Which occupied and virtual blocks of T1 and T2 matter: 7 electrons in 7 orbitals of Cr(NO)F⁺ with its N–O bond stretched to 1.55 Å

Cr(NO)F⁺, bent to 120°, with its N–O bond stretched from 1.17 to 1.55 Å. It lies in the xy plane. We keep 7 electrons in 7 localized ROHF/def2-SVP orbitals of the sextet, and freeze the other 40. Filled in the mean field: 1 = πz(N–O). Half filled: 2 = p(N), 3 = d(Cr), 4 = d′(Cr), 5 = d′′(Cr), 6 = d′′′(Cr). Empty: 7 = πz*(N–O).

H = Σ h_pq E_pq + ½ Σ (pq|rs)(E_pq E_rs − δ_qr E_ps), where E_pq = a_p†a_q + b_p†b_q, and a and b annihilate up and down electrons. Our bounds are for this finite model, defined by these rounded integrals, with h_pq = h_qp, (pq|rs) = (qp|rs) = (rs|pq) and all others zero. Repulsion integrals under 4 were replaced by their mean field. All energies are in millihartree.
h11 = −2728, h22 = −3022, h33 = −3545, h44 = −3661, h55 = −3643, h66 = −3594, h77 = −2645, h13 = −267, h15 = −30, h17 = −331, h24 = 16, h26 = 6, h35 = 32, h37 = 322, h46 = 27, h57 = 45
(11|11) = 499, (11|22) = 474, (11|33) = 272, (11|44) = 236, (11|55) = 233, (11|66) = 245, (11|77) = 500, (22|22) = 673, (22|33) = 313, (22|44) = 300, (22|55) = 293, (22|66) = 304, (22|77) = 469, (33|33) = 669, (33|44) = 671, (33|55) = 672, (33|66) = 670, (33|77) = 316, (44|44) = 803, (44|55) = 750, (44|66) = 705, (44|77) = 279, (55|55) = 800, (55|66) = 711, (55|77) = 276, (66|66) = 739, (66|77) = 288, (77|77) = 519
(12|12) = 18, (13|13) = 35, (17|17) = 189, (27|27) = 18, (34|34) = 28, (35|35) = 28, (36|36) = 16, (37|37) = 83, (45|45) = 26, (46|46) = 33, (47|47) = 4, (56|56) = 30, (57|57) = 5, (67|67) = 4
(11|13) = −30, (11|15) = −5, (11|17) = 16, (11|24) = −6, (11|35) = 6, (11|37) = 77, (11|46) = 4, (11|57) = 11, (22|13) = 24, (22|17) = 148, (22|24) = −10, (22|37) = 31, (22|46) = 5, (22|57) = 5, (33|13) = 59, (33|15) = 7, (33|17) = 26, (33|24) = 13, (33|35) = −9, (33|37) = −138, (33|46) = −11, (33|57) = −18, (44|13) = 70, (44|15) = 8, (44|17) = 44, (44|24) = 19, (44|35) = −21, (44|37) = −155, (44|46) = −8, (44|57) = −20, (55|13) = 70, (55|15) = 10, (55|17) = 41, (55|24) = 19, (55|35) = −11, (55|37) = −157, (55|46) = −18, (55|57) = −26, (66|13) = 69, (66|15) = 9, (66|17) = 43, (66|24) = 15, (66|35) = −5, (66|37) = −152, (66|46) = −10, (66|57) = −23, (77|13) = −32, (77|15) = −5, (77|17) = −4, (77|24) = −4, (77|35) = 6, (77|37) = 69, (77|57) = 10
(12|27) = 16, (13|15) = 5, (13|17) = 64, (13|37) = −42, (13|57) = −6, (15|17) = 9, (15|37) = −6, (17|37) = −40, (17|57) = −6, (24|37) = −6, (34|45) = 5, (34|47) = −10, (34|56) = −8, (35|37) = 4, (35|46) = 8, (35|57) = −8, (36|67) = −4, (37|46) = 5, (37|57) = 12, (45|56) = 4

We want the energy E of the lowest sextet to within 2, using only some blocks of the three-index conditions. A block takes each factor from one class of the mean field's orbitals: occupied (o), {1}; singly occupied (s), {2,3,4,5,6}; virtual (v), {7}. The variational 2-RDM (two-electron reduced density matrix) lower bound, or bootstrap, is a semidefinite program. Its unknowns are the one- and two-body moments (expectation values), and it minimizes ⟨H⟩ under conditions that the true state meets. The moments that it finds, the minimizer, need not be those of any state. They can be taken real, and averaged over spin rotations and the changes of orbitals' signs that leave H unchanged. For an open shell, averaging over rotations makes the program smaller but the bound weaker. We start with the sum rules ⟨N⟩ = 7, ⟨E_pq N⟩ = 7⟨E_pq⟩ and ⟨S²⟩ = 35/4, and with ⟨O†O⟩ ≥ 0 for every O that removes two electrons (the P condition), adds two (Q) or moves one (G). At each step we try further conditions, shortlist them, and from that list keep the cheapest that meets the target, or else the cheapest that gains at least nine tenths as much as the best. A new block can be a matrix of its own, or share one with other blocks, which adds the entries between them. If it joins the last matrix that we kept, we count only the rise in cost.

For orbital 1, say, α1 = a1†a1, β1 = b1†b1, α1′ = 1 − α1, n1 = E11, m1 = 2 − n1, q1 = n1 − 1, S1 is its spin, and z1, s1 and d1 project on zero, single and double occupation. A configuration lists the number of electrons in each orbital. The upper bound comes from a trial state, here the lowest sextet eigenvector, at −14441.12. Its main configurations, with their weights rounded down, are 2111110 63.9%, 1111111 21.1%, 0111112 10.5%, 1121110 1.8%, 0121111 1.4%, 2101111 0.38%. Numbers are computed in floating point unless they are called proved. Proved bounds are rounded outwards. Unproved energies and gains can be off by 1 in their last digit, as we round them so that they add up. Working uses the printed numbers, an expectation value given without working uses the unrounded moments, and a 0 may be a small number rounded.

Step 1. P, Q and G give −14470.44, which leaves a gap of 29.32. We show a few of the moments, rounded, in units of 10⁻³. We mostly pick ones that differ a lot from the trial state's, or that a test below depends on.
moment | meaning | trial state | minimizer
S1·S5 | spin correlation of πz(N–O) and d′′(Cr) | 30 | 90
S1·S6 | spin correlation of πz(N–O) and d′′′(Cr) | 33 | 96
S2·S4 | spin correlation of p(N) and d′(Cr) | 173 | 67
S3·S7 | spin correlation of d(Cr) and πz*(N–O) | −18 | −87
S6·S7 | spin correlation of d′′′(Cr) and πz*(N–O) | 42 | 105
E73 | an electron from d(Cr) to πz*(N–O) | 158 | 202
E71² | a pair from πz(N–O) to πz*(N–O) | −519 | −604
Against the trial state, the minimizer changes the terms of H that move no electrons by +41.0. Among the others, it saves most on moving an electron from d(Cr) to πz*(N–O) (−37.6), then a pair from πz(N–O) to πz*(N–O) (−16.1), then an electron from πz(N–O) to πz*(N–O) (−11.7).

To find the numbered tests, we scan thousands of simple three-index inequalities at the minimizer, and pick a few that it breaks, favouring short ones with a large estimated gain.

Erdahl's T2 condition is ⟨O†O + OO†⟩ ≥ 0 for any sum O of products of a creator followed by two annihilators. The three-body terms cancel.
(1) This tests the spins and occupations of πz(N–O), d′′′(Cr) and πz*(N–O) with the T2 operators u = E61a7 and v = E67a1, writing (u,v) for ⟨u†v + vu†⟩.
(u,u) = ⟨½ m1 + ½ n7 + ½ m1q6 − ½ m1n7 − ½ q6n7 − 2 S1·S6⟩ = ½(485) + ½(499) + ½(2) − ½(769) − ½(0) − 2(96) = −83.5, which is already impossible
(v,v) = ⟨½ m1 + ½ n7 + ½ m1q6 − ½ m1n7 − ½ q6n7 − 2 S6·S7⟩ = ½(485) + ½(499) + ½(2) − ½(769) − ½(0) − 2(105) = −101.5, which is already impossible
(u,v) = ⟨−¼ m1 − ¼ n7 − ¼ m1q6 + ¼ m1n7 + ¼ q6n7 + S1·S6 − S1·S7 + S6·S7⟩ = −¼(485) − ¼(499) − ¼(2) + ¼(769) + ¼(0) + 96 − 37 + 105 ≈ 110
For O = u − v, (O,O) = −83.5 + (−101.5) − 2(110) = −405, which is impossible. The trial state gives 188.

T1 is like T2, but for products of three annihilators.
A condition's cost is its number of Lagrange multipliers: one for an equation or inequality, and r(r + 1)/2 for each spin block with r rows, which makes 3724 for P, Q and G. Its least eigenvalue is that of its matrix at the current minimizer, in the moments' units, with a row for each distinct product of operators. Its gain is the rise in the bound when we add it and solve again.
condition | cost | least eigenvalue | gain
T1 on oos | 15 | 363 | 0.00
T1 on oov | 1 | 17 | 0.00
T1 on oss | 380 | −5.9 | 0.06
T1 on osv | 70 | −70 | 2.46
T1 on ovv | 1 | 15 | 0.00
T1 on sss | 875 | −22 | 0.98
T1 on ssv | 380 | −34 | 1.02
T1 on svv | 15 | 364 | 0.00
T2 on o†oo | 1 | 757 | 0.00
T2 on o†os | 70 | −38 | 0.34
T2 on o†ov | 4 | 41 | 0.00
T2 on o†ss | 380 | −9.5 | 0.08
T2 on o†sv | 70 | 307 | 0.00
T2 on o†vv | 1 | 799 | 0.00
T2 on s†oo | 15 | 383 | 0.00
T2 on s†os | 1600 | −10 | 0.11
T2 on s†ov | 70 | −68 | 2.19
T2 on s†ss | 9150 | −20 | 0.77
T2 on s†sv | 1600 | −35 | 0.99
T2 on s†vv | 15 | 342 | 0.00
T2 on v†oo | 1 | 802 | 0.00
T2 on v†os | 70 | 290 | 0.00
T2 on v†ov | 4 | 44 | 0.00
T2 on v†ss | 380 | −13 | 0.14
T2 on v†sv | 70 | −48 | 0.62
T2 on v†vv | 1 | 249 | 0.00
We keep T1 on osv, and the gap falls to 26.86.

Step 2.
moment | meaning | trial state | minimizer
q3n7 | excess electrons in d(Cr) times electrons in πz*(N–O) | 7 | −60
S1·S3 | spin correlation of πz(N–O) and d(Cr) | −37 | −113
S3·S7 | spin correlation of d(Cr) and πz*(N–O) | −18 | −129
E73 | an electron from d(Cr) to πz*(N–O) | 158 | 244
E31E73 | electrons from πz(N–O) to d(Cr) and from d(Cr) to πz*(N–O) | 479 | 666

(2) This tests the amplitude for moving an electron from πz(N–O) to πz*(N–O) with the T2 operators u = E53a1, v = E53a7 and w = E57a3.
(u,u) = ⟨½ + ½ q3 − ½ q5 − ½ m1q3 + ½ m1q5 − ½ q3q5 − 2 S3·S5⟩ = 58
(v,v) = ⟨½ − ½ q3 + ½ q5 − ½ q3q5 + ½ q3n7 − ½ q5n7 − 2 S3·S5⟩ = 23
(w,w) = ⟨½ − ½ q3 + ½ q5 − ½ q3q5 + ½ q3n7 − ½ q5n7 − 2 S5·S7⟩ = 312
(u,v) = ⟨½ E71q3 − ½ E71q5⟩ = −11
(u,w) = ⟨½ E31E73 − ½ E51E75⟩ = 203
(v,w) = ⟨−¼ + ¼ q3 − ¼ q5 + ¼ q3q5 − ¼ q3n7 + ¼ q5n7 + S3·S5 − S3·S7 + S5·S7⟩ = 194
For O = 3u + 3v − 2w, (O,O) = 9(58) + 9(23) + 4(312) + 18(−11) − 12(203) − 12(194) = −2985, which is impossible. The trial state gives 648.

(3) This tests the spins and occupations of d(Cr), d′′(Cr) and πz*(N–O) with the T2 operators u = a5†a3a7, v = b5†b3a7 and w = b5†a3b7.
(u,u) = ⟨α3α5′α7 + α3′α5α7′⟩ = ⟨¼ − ¼ q3 + ¼ q5 − ¼ q3q5 + ¼ q3n7 − ¼ q5n7 − ⅓ S3·S5 + ⅓ S3·S7 − ⅓ S5·S7⟩ = 90
(v,v) = ⟨β3β5′α7 + β3′β5α7′⟩ = ⟨¼ − ¼ q3 + ¼ q5 − ¼ q3q5 + ¼ q3n7 − ¼ q5n7 − ⅓ S3·S5 − ⅓ S3·S7 + ⅓ S5·S7⟩ = 227
(w,w) = ⟨α3β5′β7 + α3′β5β7′⟩ = ⟨¼ − ¼ q3 + ¼ q5 − ¼ q3q5 + ¼ q3n7 − ¼ q5n7 + ⅓ S3·S5 − ⅓ S3·S7 − ⅓ S5·S7⟩ = 324
(u,v) = ⟨a3†b5†b3a5⟩ = ⟨−⅔ S3·S5⟩ = −147
(u,w) = ⟨a5†b7†b5a7⟩ = ⟨−⅔ S5·S7⟩ = −51
(v,w) = ⟨−a3†b7†b3a7⟩ = ⟨⅔ S3·S7⟩ = −86
For O = 3u + 2v + w, (O,O) = 9(90) + 4(227) + 324 + 12(−147) + 6(−51) + 4(−86) = −372, which is impossible. The trial state gives 454.

From here on we list a block on its own only if its least eigenvalue is negative, and among the six lowest for single blocks. We try only a few shared matrices: up to five that add a block to the last matrix that we kept and, from step 3, up to two that pair new blocks of the other type, T1 or T2. Where there are more to choose from, we compare their least eigenvalues, and favour low ones. We solve with 30 conditions, and list 11.
condition | cost | least eigenvalue | gain
T1 on sss | 875 | −15 | 0.64
T1 on ssv | 380 | −31 | 1.00
T2 on s†ov | 70 | −14 | 0.10
T2 on s†ss | 9150 | −17 | 0.56
T2 on s†sv | 1600 | −31 | 0.77
T2 on v†ss | 380 | −6.8 | 0.10
T1 on osv and oos in one matrix | 65 | −25 | 1.74
T1 on osv and oss in one matrix | 680 | −39 | 2.89
T1 on osv and sss in one matrix | 1325 | −15 | 0.77
T1 on osv and ssv in one matrix | 680 | −49 | 3.42
T1 on osv and svv in one matrix | 65 | −25 | 1.61
The last addition has cut the gain of T2 on s†ov from 2.19 to 0.10. We keep T1 on osv and ssv in one matrix, and the gap falls to 23.44.

Step 3.
moment | meaning | trial state | minimizer
S1·S3 | spin correlation of πz(N–O) and d(Cr) | −37 | −109
S3·S7 | spin correlation of d(Cr) and πz*(N–O) | −18 | −90
E73 | an electron from d(Cr) to πz*(N–O) | 158 | 213
E73q2 | an electron from d(Cr) to πz*(N–O), times excess electrons in p(N) | 0 | −46
E31E73 | electrons from πz(N–O) to d(Cr) and from d(Cr) to πz*(N–O) | 479 | 626

(4) This tests the amplitude for moving an electron from d(Cr) to πz*(N–O) with the T1 operators u = a1a2b2, v = a2b2a3 and w = a2b2a7.
(u,u) = ⟨α1α2β2 + α1′α2′β2′⟩ = ⟨½ + ½ q2 − ½ s2 − ½ m1q2⟩ = 500 + ½(20) − ½(967) − ½(43) = 5
(v,v) = ⟨α2β2α3 + α2′β2′α3′⟩ = ⟨½ − ½ s2 + ½ q2q3⟩ = 500 − ½(967) + ½(12) = 22.5
(w,w) = ⟨α2β2α7 + α2′β2′α7′⟩ = ⟨½ − ½ q2 − ½ s2 + ½ q2n7⟩ = 500 − ½(20) − ½(967) + ½(34) = 23.5
(u,v) = ⟨−a3†a1 + a3†a1α2 + a3†a1β2⟩ = ⟨½ E31q2⟩ = ½(−35) = −17.5
(u,w) = ⟨−a7†a1 + a7†a1α2 + a7†a1β2⟩ = ⟨½ E71q2⟩ = ½(−9) = −4.5
(v,w) = ⟨−a7†a3 + a7†a3α2 + a7†a3β2⟩ = ⟨½ E73q2⟩ = ½(−46) = −23
For O = u + v + w, (O,O) = 5 + 22.5 + 23.5 + 2(−17.5) + 2(−4.5) + 2(−23) = −39, which is impossible. The trial state gives 5.2.

(5) This tests the amplitude for moving an electron from πz(N–O) to πz*(N–O) with the T2 operators u = E23a1, v = E27a3 and w = E47a1.
(u,u) = ⟨½ − ½ q2 + ½ q3 + ½ m1q2 − ½ m1q3 − ½ q2q3 − 2 S2·S3⟩ = 500 − ½(20) + ½(−3) + ½(43) − ½(50) − ½(12) − 2(93) = 293
(v,v) = ⟨½ + ½ q2 − ½ q3 − ½ q2q3 − ½ q2n7 + ½ q3n7 − 2 S2·S7⟩ = 500 + ½(20) − ½(−3) − ½(12) − ½(34) + ½(−12) − 2(64) = 354.5
(w,w) = ⟨½ m1 + ½ n7 + ½ m1q4 − ½ m1n7 − ½ q4n7 − 2 S4·S7⟩ = ½(495) + ½(512) + ½(−16) − ½(701) − ½(−4) − 2(58) = 31
(u,v) = ⟨−½ E21E72 + ½ E31E73⟩ = −½(−182) + ½(626) = 404
(u,w) = ⟨E23E74⟩ = −99
(v,w) = ⟨−½ E31E42⟩ = −½(44) = −22
For O = 2u − 2v + w, (O,O) = 4(293) + 4(354.5) + 31 − 8(404) + 4(−99) − 4(−22) = −919, which is impossible. The trial state gives 428.

We solve with 31 conditions, and list 13.
condition | cost | least eigenvalue | gain
T1 on oss | 380 | −12 | 0.18
T1 on sss | 875 | −12 | 0.54
T2 on s†os | 1600 | −15 | 0.20
T2 on s†ov | 70 | −4.7 | 0.02
T2 on s†ss | 9150 | −11 | 0.38
T2 on v†ss | 380 | −2.1 | 0.01
T1 on osv, ssv and oos in one matrix | 190 | −27 | 1.73
T1 on osv, ssv and oss in one matrix | 1405 | −95 | 6.86
T1 on osv, ssv and ovv in one matrix | 36 | −8.1 | 0.27
T1 on osv, ssv and sss in one matrix | 2425 | −26 | 2.21
T1 on osv, ssv and svv in one matrix | 190 | −34 | 1.94
T2 on s†os and s†sv in one matrix | 6325 | −79 | 4.34
T2 on o†os and s†ss in one matrix | 10720 | −78 | 3.26
We keep T1 on osv, ssv and oss in one matrix, and the gap falls to 16.58.

Step 4.
moment | meaning | trial state | minimizer
m1n7 | holes in πz(N–O) times electrons in πz*(N–O) | 671 | 723
S1·S4 | spin correlation of πz(N–O) and d′(Cr) | 22 | 58
S2·S4 | spin correlation of p(N) and d′(Cr) | 173 | 95
E73 | an electron from d(Cr) to πz*(N–O) | 158 | 160
E72² | a pair from p(N) to πz*(N–O) | 0 | −14
Against the trial state, the minimizer changes the terms of H that move no electrons by +10.0. Among the others, it saves most on moving an electron from d(Cr) to πz*(N–O) (−12.2), then an electron from p(N) to d′(Cr) (−9.4), then an electron from πz(N–O) to d(Cr) (−3.9).

(6) This tests the amplitude for moving two electrons from d(Cr) to πz(N–O) and πz*(N–O) with the T1 operators u = a1a7b7, v = a1a2b2 and w = a3b3a7.
(u,u) = ⟨α1α7β7 + α1′α7′β7′⟩ = ⟨½ m1 + d7 − ½ m1n7⟩ = ½(485) + 114 − ½(723) = −5, which is already impossible
(v,v) = ⟨α1α2β2 + α1′α2′β2′⟩ = ⟨½ + ½ q2 − ½ s2 − ½ m1q2⟩ = 500 + ½(35) − ½(954) − ½(47) = 17
(w,w) = ⟨α3β3α7 + α3′β3′α7′⟩ = ⟨½ − ½ q3 − ½ s3 + ½ q3n7⟩ = 500 − ½(−22) − ½(939) + ½(−43) = 20
(u,v) = ⟨a7†b7†b2a2⟩ = ⟨½ E72²⟩ = ½(−14) = −7
(u,w) = ⟨−a1†b7†b3a3⟩ = ⟨−½ E13E73⟩ = −½(20) = −10
(v,w) = 0
For O = 3u + v + w, (O,O) = 9(−5) + 17 + 20 + 6(−7) + 6(−10) + 2(0) = −110, which is impossible. The trial state gives 64.

We solve with 30 conditions, and list 12.
condition | cost | least eigenvalue | gain
T1 on ovv | 1 | −4.7 | 0.04
T1 on sss | 875 | −9.1 | 0.38
T2 on s†ov | 70 | −5.0 | 0.02
T2 on s†ss | 9150 | −9.1 | 0.19
T2 on v†ss | 380 | −0.77 | 0.00
T1 on osv, ssv, oss and oos in one matrix | 315 | −29 | 1.84
T1 on osv, ssv, oss and oov in one matrix | 61 | −6.5 | 0.16
T1 on osv, ssv, oss and ovv in one matrix | 61 | −11 | 0.31
T1 on osv, ssv, oss and sss in one matrix | 3525 | −29 | 3.57
T1 on osv, ssv, oss and svv in one matrix | 315 | −32 | 1.92
T2 on s†oo and s†ov in one matrix | 135 | −34 | 0.92
T2 on s†ss and v†ss in one matrix | 13155 | −25 | 1.54
We keep T1 on osv, ssv, oss and sss in one matrix, and the gap falls to 13.01.

Step 5.
moment | meaning | trial state | minimizer
s2 | p(N) singly occupied | 997 | 944
S1·S4 | spin correlation of πz(N–O) and d′(Cr) | 22 | 59
S2·S4 | spin correlation of p(N) and d′(Cr) | 173 | 112
S4·S7 | spin correlation of d′(Cr) and πz*(N–O) | 33 | 63
E42 | an electron from p(N) to d′(Cr) | −32 | −94

(7) This tests the amplitude for moving an electron from πz(N–O) to πz*(N–O) with the T2 operators u = E41a7, v = E47a1 and w = E47a7.
(u,u) = ⟨½ m1 + ½ n7 + ½ m1q4 − ½ m1n7 − ½ q4n7 − 2 S1·S4⟩ = 16
(v,v) = ⟨½ m1 + ½ n7 + ½ m1q4 − ½ m1n7 − ½ q4n7 − 2 S4·S7⟩ = 8
(w,w) = ⟨½ + ½ q4 − ½ n7 + d7 − ½ q4n7⟩ = 361
(u,v) = ⟨−¼ m1 − ¼ n7 − ¼ m1q4 + ¼ m1n7 + ¼ q4n7 + S1·S4 − S1·S7 + S4·S7⟩ = 8
(u,w) = ⟨½ E71n7 + ½ E41E74⟩ = 133
(v,w) = ⟨−½ E71 + ½ E71n7 − ½ E71q4 − ½ E41E74⟩ = −103
For O = 2u − 2v − w, (O,O) = 4(16) + 4(8) + 361 − 8(8) − 4(133) + 4(−103) = −551, which is impossible. The trial state gives 313.

We solve with 28 conditions, and list 7.
condition | cost | least eigenvalue | gain
T2 on s†ov | 70 | −5.3 | 0.05
T1 on osv, ssv, oss, sss and oos in one matrix | 515 | −25 | 2.11
T1 on osv, ssv, oss, sss and oov in one matrix | 101 | −2.4 | 0.03
T1 on osv, ssv, oss, sss and ovv in one matrix | 101 | −4.4 | 0.08
T1 on osv, ssv, oss, sss and svv in one matrix | 515 | −29 | 2.18
T2 on s†oo and s†ov in one matrix | 135 | −30 | 1.09
T2 on s†ov and s†vv in one matrix | 135 | −25 | 1.07
We keep T1 on osv, ssv, oss, sss and svv in one matrix, and the gap falls to 10.83.

Step 6. The unit is now 10⁻⁴.
moment | meaning | trial state | minimizer
d7 | πz*(N–O) doubly occupied | 1075 | 1026
q2 | excess electrons in p(N) | 6 | 503
s2 | p(N) singly occupied | 9965 | 9417
m1n7 | holes in πz(N–O) times electrons in πz*(N–O) | 6708 | 6832
E73 | an electron from d(Cr) to πz*(N–O) | 1580 | 1576

(8) This tests the amplitude for moving an electron from πz(N–O) to d(Cr) with the T1 operators u = a1a7b7, v = a3a7b7 and w = a1b1a3.
(u,u) = ⟨α1α7β7 + α1′α7′β7′⟩ = ⟨½ m1 + d7 − ½ m1n7⟩ = 34
(v,v) = ⟨α3α7β7 + α3′α7′β7′⟩ = ⟨½ − ½ q3 − ½ n7 + d7 + ½ q3n7⟩ = 3309
(w,w) = ⟨α1β1α3 + α1′β1′α3′⟩ = ⟨½ − ½ m1 + ½ q3 + z1 − ½ m1q3⟩ = 3747
(u,v) = ⟨−a3†a1 + a3†a1α7 + a3†a1β7⟩ = ⟨−½ E31 + ½ E31n7⟩ = −456
(u,w) = ⟨−a7†b7†b1a3⟩ = ⟨−½ E71E73⟩ = 167
(v,w) = ⟨a7†b7†b1a1⟩ = ⟨½ E71²⟩ = −2523
For O = 9u + 2v + w, (O,O) = 81(34) + 4(3309) + 3747 + 36(−456) + 18(167) + 4(−2523) = −3765, which is impossible. The trial state gives 535.

We solve with 26 conditions, and list 5.
condition | cost | least eigenvalue | gain
T1 on osv, ssv, oss, sss, svv and oos in one matrix | 540 | −118 | 0.51
T1 on osv, ssv, oss, sss, svv and oov in one matrix | 106 | −56 | 0.07
T1 on osv, ssv, oss, sss, svv and ovv in one matrix | 106 | −68 | 0.11
T2 on s†ss and v†ss in one matrix | 13155 | −37 | 0.05
T2 on s†os and s†sv in one matrix | 6325 | −26 | 0.03
We keep T1 on osv, ssv, oss, sss, svv and oos in one matrix, and the gap falls to 10.32.

In one more step we solve with 24 conditions, but the one that we would keep narrows the gap by only 2%. We stop without it.

T2′ extends T2 by letting each of its two squares add its own single annihilators, on any of the same orbitals, to O.
These six additions cost 6735, and fall short of the target. For comparison, P, Q and G would leave 9.56 with all of T1 at a cost of 6958, or 8.62 with all of T2′ at a cost of 74781.

For the member of the multiplet with Sz = S, which S₊ annihilates, instead of the average over rotations, P, Q and G alone would cost 10675 and leave an energy gap of 0.00.

For the conditions that we kept, the Lagrange multipliers write H as a constant plus terms with nonnegative expectation values (a sum-of-squares certificate, too long to print). Rounding them and the trial state, checking in exact arithmetic and rounding the result outwards proves −14451.45 ≤ E ≤ −14441.12.
Evaluating the certificate in the trial state shows where the remaining gap is, rounded so as to add up: 0.88 in P, 0.87 in Q, 6.39 in G and 2.18 in T1 on osv, ssv, oss, sss, svv and oos in one matrix.